A sum of squares for six Majorana fermions with six couplings

The γᵢ are Hermitian, with γᵢγⱼ + γⱼγᵢ = 2δᵢⱼ, and act on 8 states, of both fermion parities. A string is a Hermitian product such as iγ₁γ₂, and squares to 1. Enclose the lowest eigenvalue E₀ of
  (a) H = iγ₂γ₆ + 3iγ₃γ₄ − 3γ₁γ₂γ₃γ₅ + 2γ₁γ₂γ₄γ₅ − 3γ₁γ₂γ₅γ₆ − 2γ₃γ₄γ₅γ₆
  (b) H = −iγ₂γ₆ + iγ₃γ₄ + γ₁γ₂γ₃γ₅ − γ₁γ₂γ₄γ₅ + γ₁γ₂γ₅γ₆ − γ₃γ₄γ₅γ₆
  (c) H = −4iγ₂γ₆ − 4iγ₃γ₄ − γ₁γ₂γ₃γ₅ + 4γ₁γ₂γ₄γ₅ − 3γ₁γ₂γ₅γ₆ − γ₃γ₄γ₅γ₆

Bounds are rounded outwards (lower ones down, upper ones up). Unless stated otherwise, percentages come from the rounded numbers as printed.

(a) Giving each term its own lowest eigenvalue, E₀ ≥ −14. The aim is to write the energy as a constant plus squares A†A, whose means cannot be negative. Take
  A₁ = 1 + 2iγ₂γ₆ + 2iγ₂γ₃γ₄γ₅
    A₁†A₁ = 9 + 4iγ₂γ₆ − 8γ₃γ₄γ₅γ₆
  A₂ = 3 − 8γ₁γ₂γ₃γ₅ − 2γ₃γ₄ − 3γ₃γ₆ − 3iγ₁γ₂γ₄γ₅
    A₂†A₂ = 95 − 48γ₁γ₂γ₃γ₅ + 48iγ₃γ₄ + 32γ₁γ₂γ₄γ₅ − 48γ₁γ₂γ₅γ₆ − 18iγ₁γ₂γ₃γ₄γ₅γ₆
Let W = 4A₁†A₁ + A₂†A₂, and compare it with the energy term by term:
operator | coefficient in W | in 16H
iγ₂γ₆ | 4·4 = 16 | 16
iγ₃γ₄ | 48 | 48
γ₁γ₂γ₃γ₅ | −48 | −48
γ₁γ₂γ₄γ₅ | 32 | 32
γ₁γ₂γ₅γ₆ | −48 | −48
γ₃γ₄γ₅γ₆ | 4·(−8) = −32 | −32
iγ₁γ₂γ₃γ₄γ₅γ₆ | −18 | 0
1 | 4·9 + 95 = 131 | 0
So 16H = W − 131 + 18iγ₁γ₂γ₃γ₄γ₅γ₆. As ⟨W⟩ ≥ 0 and no string's mean exceeds 1 in size, E₀ ≥ (−131 − 18)/16 = −149/16 = −9.3125.

For an upper bound, start from the state with iγ₃γ₄ = iγ₁γ₅ = iγ₂γ₆ = −1. With c = cos θ and s = sin θ, U = exp(iθG/2) has U†PU = cP + i·sPG if P anticommutes with G. Apply U in turn for
  G = γ₂γ₃γ₄γ₅, c₁ = 3/5, s₁ = −4/5
  G = iγ₃γ₆, c₂ = 12/13, s₂ = 5/13
  G = iγ₄γ₆, c₃ = 24/25, s₃ = −7/25
Only products of the fixed strings have nonzero means in the starting state, so ⟨iγ₂γ₆⟩ = −c₁c₂c₃ = −864/1625, ⟨iγ₃γ₄⟩ = −c₂c₃ = −288/325, ⟨γ₁γ₂γ₃γ₅⟩ = s₂ = 5/13, ⟨γ₁γ₂γ₄γ₅⟩ = c₂s₃ = −84/325, ⟨γ₁γ₂γ₅γ₆⟩ = c₂c₃ = 288/325, ⟨γ₃γ₄γ₅γ₆⟩ = −s₁ = 4/5. This gives ⟨H⟩ = −864/1625 + 3·(−288/325) − 3·(5/13) + 2·(−84/325) − 3·(288/325) − 2·(4/5) ≤ −9.1193.

Hence −9.3125 ≤ E₀ ≤ −9.1193, a gap of 2.1% of the trial energy's depth below the spectrum's mean (at 0). Numerically (uncertified) E₀ ≈ −9.1904, so the lower bound has 63% of the slack. Of the unrounded lower bound's slack in the ground state, in shares rounded to add up, the squares in turn hold 40%, 60%, and the leftover terms 0%.

(b) Term by term, E₀ ≥ −6. Take
  A₁ = 4 − iγ₂γ₆ + 5γ₁γ₂γ₃γ₅ + (−5 + 4i)γ₁γ₂γ₄γ₅ + 4γ₄γ₆
    A₁†A₁ = 99 − 8iγ₂γ₆ + 40γ₁γ₂γ₃γ₅ − 40γ₁γ₂γ₄γ₅ − 8γ₁γ₄γ₅γ₆ + 8iγ₂γ₄ + 40iγ₃γ₄ + 40γ₁γ₂γ₅γ₆
  A₂ = 4 − 6iγ₂γ₆ − γ₄γ₆ − iγ₁γ₂γ₄γ₅ − 5iγ₂γ₃γ₄γ₅
    A₂†A₂ = 79 − 48iγ₂γ₆ − 12iγ₂γ₄ + 12γ₁γ₄γ₅γ₆ − 60γ₃γ₄γ₅γ₆
Let W = 3A₁†A₁ + 2A₂†A₂:
operator | in W | in 120H
iγ₂γ₆ | 3·(−8) + 2·(−48) = −120 | −120
iγ₃γ₄ | 3·40 = 120 | 120
γ₁γ₂γ₃γ₅ | 3·40 = 120 | 120
γ₁γ₂γ₄γ₅ | 3·(−40) = −120 | −120
γ₁γ₂γ₅γ₆ | 3·40 = 120 | 120
γ₃γ₄γ₅γ₆ | 2·(−60) = −120 | −120
γ₁γ₄γ₅γ₆ | 3·(−8) + 2·12 = 0 | 0
iγ₂γ₄ | 3·8 + 2·(−12) = 0 | 0
1 | 3·99 + 2·79 = 455 | 0
So 120H = W − 455. As ⟨W⟩ ≥ 0, E₀ ≥ −91/24 ≥ −3.7917.

For an upper bound, start from the state with iγ₃γ₄ = iγ₁γ₅ = −1, iγ₂γ₆ = 1. Apply U in turn for
  G = γ₂γ₃γ₄γ₅, c₁ = 21/29, s₁ = 20/29
  G = iγ₃γ₆, c₂ = 12/13, s₂ = 5/13
  G = γ₁γ₂γ₃γ₅, c₃ = 12/13, s₃ = 5/13
Then ⟨iγ₂γ₆⟩ = c₁c₂c₃ = 3024/4901, ⟨iγ₃γ₄⟩ = ⟨γ₁γ₂γ₅γ₆⟩ = −c₂c₃ = −144/169, ⟨γ₁γ₂γ₃γ₅⟩ = −s₂ = −5/13, ⟨γ₁γ₂γ₄γ₅⟩ = c₂s₃ = 60/169, ⟨γ₃γ₄γ₅γ₆⟩ = s₁ = 20/29. This gives ⟨H⟩ = −3024/4901 − 144/169 − 5/13 − 60/169 − 144/169 − 20/29 ≤ −3.7504.

Hence −3.7917 ≤ E₀ ≤ −3.7504, a gap of 1.1% of the trial energy's depth below the spectrum's mean (at 0). Numerically E₀ ≈ −3.7848, so the upper bound has 83% of the slack. The squares hold 19%, 81%.

(c) Term by term, E₀ ≥ −17. Take
  A₁ = 1 + 4γ₁γ₂γ₄γ₅ − 4iγ₁γ₄γ₅γ₆ + γ₁γ₂γ₃γ₆
    A₁†A₁ = 34 + 8γ₁γ₂γ₄γ₅ + 2γ₁γ₂γ₃γ₆ − 32iγ₂γ₆ − 8γ₃γ₄γ₅γ₆
  A₂ = 8γ₃γ₄γ₅γ₆ + 4iγ₅γ₆ + 3γ₁γ₂γ₃γ₄ − 3γ₁γ₂γ₃γ₆ − γ₁γ₂γ₄γ₆
    A₂² = 99 − 64iγ₃γ₄ − 48γ₁γ₂γ₅γ₆ + 48γ₁γ₂γ₄γ₅ − 16γ₁γ₂γ₃γ₅ + 24iγ₁γ₂γ₃γ₄γ₅γ₆
Let W = 2A₁†A₁ + A₂²:
operator | in W | in 16H
iγ₂γ₆ | 2·(−32) = −64 | −64
iγ₃γ₄ | −64 | −64
γ₁γ₂γ₃γ₅ | −16 | −16
γ₁γ₂γ₄γ₅ | 2·8 + 48 = 64 | 64
γ₁γ₂γ₅γ₆ | −48 | −48
γ₃γ₄γ₅γ₆ | 2·(−8) = −16 | −16
γ₁γ₂γ₃γ₆ | 2·2 = 4 | 0
iγ₁γ₂γ₃γ₄γ₅γ₆ | 24 | 0
1 | 2·34 + 99 = 167 | 0
So 16H = W − 167 − 4γ₁γ₂γ₃γ₆ − 24iγ₁γ₂γ₃γ₄γ₅γ₆. Thus E₀ ≥ (−167 − 4 − 24)/16 = −195/16 = −12.1875.

For an upper bound, start from the state with iγ₃γ₄ = iγ₁γ₅ = iγ₂γ₆ = 1. Apply U for
  G = iγ₄γ₆, c₁ = 12/13, s₁ = −5/13
Then ⟨iγ₂γ₆⟩ = ⟨iγ₃γ₄⟩ = ⟨γ₁γ₂γ₅γ₆⟩ = c₁ = 12/13, ⟨γ₁γ₂γ₃γ₅⟩ = ⟨γ₃γ₄γ₅γ₆⟩ = 0, ⟨γ₁γ₂γ₄γ₅⟩ = s₁ = −5/13. This gives ⟨H⟩ = −4·(12/13) − 4·(12/13) + 4·(−5/13) − 3·(12/13) = −152/13 ≤ −11.6923.

Hence −12.1875 ≤ E₀ ≤ −11.6923, a gap of 4.2% of the trial energy's depth below the spectrum's mean (at 0). Numerically E₀ ≈ −11.8874, so the lower bound has 61% of the slack. The squares hold 18%, 10%, and the leftover terms 72%.